Bounds on the lowest ²T₁u and ⁴T₁g levels of three electrons on six charges 3/4 (regular octahedron, R = 2.5 bohr)

Three electrons move in the continuum around fixed point charges: X(1) and X(2) are the poles of a regular octahedron with every edge R, and X(3), X(4), X(5) and X(6) go round its equator, where R = 2.5. In atomic units Ĥ = h₁ + h₂ + h₃ + 1/r₁₂ + 1/r₁₃ + 1/r₂₃, with h = −∇²/2 − (3/4)/r_X(1) − (3/4)/r_X(2) − (3/4)/r_X(3) − (3/4)/r_X(4) − (3/4)/r_X(5) − (3/4)/r_X(6). Energies omit the Coulomb energy among the centres, 12·(9/16)/2.5 + 3·(9/16)/3.536 ≈ 3.177. The point group is Oh, with X(1) at (0, 1.77, 0) and the others placed by symmetry. In each of the sectors ²T₁u (transforming like z) and ⁴T₁g (transforming like xy(x² − y²)), the levels are E₀ ≤ E₁ ≤ …, with each multiplet counted once. Enclose E₀.

Bounds are rounded outwards (lower ones and ρ down, upper ones up). Percentage gaps come from the printed numbers.

The simplest bound unites the centres. With the hydrogen-like g_A = −∇²/2 − 4.5/r_A, h = (1/6)g_X(1) + (1/6)g_X(2) + (1/6)g_X(3) + (1/6)g_X(4) + (1/6)g_X(5) + (1/6)g_X(6), so dropping the repulsion and filling each g's shells gives at least −22.78125 for doublets (1s² 2s) and −15.1875 for quartets (1s 2s 2p). The states of h below −0.45 are counted by the eigenvalues above 1 of its Birman–Schwinger kernel. Expanding that in 1710 Sturmians, with a bound on the rest, shows that eigenvalue number 30 is at most 0.961, so there are only 29: 3×a₁g + 4×t₁u + 2×eg + 2×t₂g + t₂u + a₂u. Gaussian orbitals |i⟩ approximate those, and a₁g + t₂g more allow for correlation. Bounds on their residuals prove h ≥ Σ eᵢ|i⟩⟨i| − 0.45(1 − P), where P projects on all 33. These are the main ones used below, with their radius about the centre of charge and their e:

orbital | √⟨r²⟩ | e
1a₁g | 1.74 | −2.0060
1t₁u | 2.22 | −1.5215
1eg | 2.66 | −1.1381
1t₂g | 3.2 | −0.9402
2t₁u | 4.4 | −0.7815
3t₁u | 4.1 | −0.6475

Without repulsion a configuration has its bare energy, the sum of its e. Bazley's projection restores part of the repulsion: by Cauchy–Schwarz, 1/r₁₂ is at least the operator that is (Q r₁₂ Q)⁻¹ on a set Q of orbital pairs and 0 elsewhere. One use of it is to split Ĥ into pairs, as half the sum of hᵢ + hⱼ + 2/rᵢⱼ. Each term is then above −2.843 (³T₁u) as a triplet and −3.114 (¹A₁g) as a singlet. That gives (3/4)(−2.843 − 3.114) ≥ −4.468 for doublets, which have on average 3/2 pairs of each kind, and (3/2)(−2.843) ≥ −4.265 for quartets, whose three pairs are all triplets. With the three projected repulsions kept together, a state with an electron outside P is only known to lie above the other two electrons' bound plus that electron's −0.45. That is a ceiling on the bounds, at −3.529 − 0.45 = −3.979 for doublets and −3.174 − 0.45 = −3.624 for quartets. With all pairs in Q, the sectors with the lowest bounds are:

sector | lowest configuration | bare | configurations | E₀ ≥
²T₁u | (1a₁g)² 1t₁u | −2.0060 − 2.0060 − 1.5215 = −5.5335 | 818 | −4.302
²Eg | (1a₁g)² 1eg | −2.0060 − 2.0060 − 1.1381 = −5.1501 | 529 | −4.023
²A₁g | 1a₁g (1t₁u)² | −2.0060 − 1.5215 − 1.5215 = −5.0490 | 321 | −3.980
²T₁g | 1a₁g (1t₁u)² | −2.0060 − 1.5215 − 1.5215 = −5.0490 | 678 | ceiling
²T₂g | 1a₁g (1t₁u)² | −2.0060 − 1.5215 − 1.5215 = −5.0490 | 788 | ceiling
⁴T₁g | 1a₁g (1t₁u)² | −2.0060 − 1.5215 − 1.5215 = −5.0490 | 343 | −4.004
⁴T₁u | 1a₁g 1t₁u 1eg | −2.0060 − 1.5215 − 1.1381 = −4.6656 | 353 | −3.696
⁴T₂u | 1a₁g 1t₁u 1eg | −2.0060 − 1.5215 − 1.1381 = −4.6656 | 330 | −3.673
⁴A₁u | (1t₁u)³ | −1.5215 − 1.5215 − 1.5215 = −4.5645 | 106 | ceiling
⁴A₂u | 1a₁g 1t₁u 1t₂g | −2.0060 − 1.5215 − 0.9402 = −4.4677 | 127 | ceiling

The next bare energies in ²T₁u are (1a₁g)² 2t₁u at −4.7935, 1a₁g 1t₁u 1eg at −4.6656 and (1a₁g)² 3t₁u at −4.6595. The next bare energies in ⁴T₁g are 1a₁g 1t₁u 2t₁u at −4.3090, (1t₁u)² 1eg at −4.1811 and 1a₁g 1t₁u 3t₁u at −4.1750. With Q limited to pairs of the lowest orbitals (26 s in all), the ceiling and the first two levels' bounds are:

orbitals | ²T₁u ceiling | E₀ ≥ | E₁ ≥ | ⁴T₁g ceiling | E₀ ≥ | E₁ ≥
4 | −4.004 | −4.349 | −4.335 | −3.645 | −4.085 | −4.048
6 | −4.002 | −4.338 | −4.334 | −3.642 | −4.041 | −3.974
7 | −3.991 | −4.329 | −4.322 | −3.636 | −4.035 | −3.967
13 | −3.988 | −4.316 | −4.185 | −3.629 | −4.016 | −3.827
21 | −3.987 | −4.314 | −4.015 | −3.629 | −4.014 | −3.657
29 | −3.984 | −4.308 | ceiling | −3.626 | −4.009 | ceiling
30 | −3.980 | −4.305 | ceiling | −3.625 | −4.008 | ceiling
33 | −3.979 | −4.302 | ceiling | −3.624 | −4.004 | ceiling

For a normalized ψ of K symmetrized correlated Gaussians, λ = ⟨Ĥ⟩ is an upper bound and r = (Ĥ − λ)ψ is the residual. If λ < ρ ≤ E₁, then (Ĥ − E₀)(Ĥ − ρ) ≥ 0, which gives Temple's E₀ ≥ λ − ‖r‖²/(ρ − λ). Even with half its kinetic energy, h is certified to stay above −2.3. So with T the electrons' kinetic energy and any s > 0, Ĥ + c ≥ (T + s)/2 for c = 6.9 + s/2. Dividing the product by Ĥ + c discounts the residual's short wavelengths, and gives the weighted bound E₀ ≥ λ − μ(ρ + c)/(ρ − λ) for a certified μ ≥ 2⟨r|(T + s)⁻¹|r⟩. Both norms are rounded up far enough to cover the rounding of λ.

²T₁u has ρ = −3.979, s = 1 and c = 7.4:

K | λ | ‖r‖² | μ | Temple's bound | weighted bound | seconds
1 | −4.159 | 0.601 | 0.176 | −7.50 | −7.504 | 0.3
2 | −4.222 | 0.552 | 0.102 | −6.50 | −5.658 | 0.6
4 | −4.253 | 0.411 | 0.0409 | −5.76 | −4.764 | 1.8
8 | −4.265 | 0.219 | 0.0174 | −5.031 | −4.474 | 4.5
16 | −4.2717 | 0.155 | 0.00630 | −4.802 | −4.3454 | 16
32 | −4.2740 | 0.102 | 0.00203 | −4.620 | −4.2976 | 51
64 | −4.27464 | 0.0584 | 0.000572 | −4.473 | −4.28126 | 200

In the last row ρ − λ = 0.29564, so the weighted bound subtracts 0.000572·3.421/0.29564 ≤ 0.00662.

⁴T₁g has ρ = −3.624, s = 1 and c = 7.4:

K | λ | ‖r‖² | μ | Temple's bound | weighted bound | seconds
1 | −3.916 | 0.528 | 0.115 | −5.73 | −5.404 | 0.3
2 | −3.963 | 0.398 | 0.0457 | −5.14 | −4.473 | 0.6
4 | −3.978 | 0.268 | 0.0206 | −4.736 | −4.198 | 1.7
8 | −3.9849 | 0.178 | 0.00783 | −4.479 | −4.0669 | 5.6
16 | −3.9878 | 0.113 | 0.00249 | −4.299 | −4.0137 | 16
32 | −3.98868 | 0.0573 | 0.000680 | −4.146 | −3.99573 | 59
64 | −3.98891 | 0.0274 | 0.000191 | −4.0640 | −3.99089 | 210

In the last row ρ − λ = 0.36491, so the weighted bound subtracts 0.000191·3.776/0.36491 ≤ 0.00198.

Here are the lower bounds together. In brackets is each one's gap to the best upper bound, relative to the ionization energy (the ion's ground energy, from a separate trial function, less this level's upper bound: −3.516 + 4.274 = 0.758 for ²T₁u) and the mean electron repulsion (0.988 for ⁴T₁g).

method | ²T₁u | ⁴T₁g
united centres | −22.782 (2442%) | −15.188 (1134%)
bare | −5.5335 (166%) | −5.0490 (107%)
pairs | −4.468 (26%) | −4.265 (28%)
Bazley, 33 orbitals | −4.302 (3.6%) | −4.004 (1.5%)
Temple | −4.473 (26%) | −4.0640 (7.6%)
weighted | −4.28126 (0.87%) | −3.99089 (0.20%)
E₀ ∈ | [−4.28126, −4.27464] | [−3.99089, −3.98891]

⁴T₁g − ²T₁u is in [0.28375, 0.29235], and the first row whose bound on ⁴T₁g proves that order is "pairs". Adding at most 3.178 for the centres puts ²T₁u below −1.096, at least 0.252 below separated centres with one 1s electron on a charge 3/4, one 1s electron on another charge 3/4 and one 1s electron on another charge 3/4 (−9/32 − 9/32 − 9/32 = −0.84375), which is not the only way to break up. Adding at least 3.177 for the centres puts ⁴T₁g above −0.814, at least 0.029 above separated centres with one 1s electron on a charge 3/4, one 1s electron on another charge 3/4 and one 1s electron on another charge 3/4. The lowest doublet is ²T₁u, as the same methods give ²Eg ≥ −4.023, ²A₁g ≥ −3.980 and at least −3.979 in every other sector. The lowest quartet is ⁴T₁g, as the same methods give ⁴T₁u ≥ −3.696, ⁴T₂u ≥ −3.673 and at least −3.624 in every other sector. The last trial functions have these means, which are not bounds (Σ runs over the electrons or their pairs, and equivalent centres are averaged):

state | kinetic energy | r₁₂ | Σ1/rᵢⱼ | Σ1/r_X(1)
²T₁u | 1.234 | 3.16 | 1.126 | 1.474
⁴T₁g | 1.489 | 3.41 | 0.988 | 1.437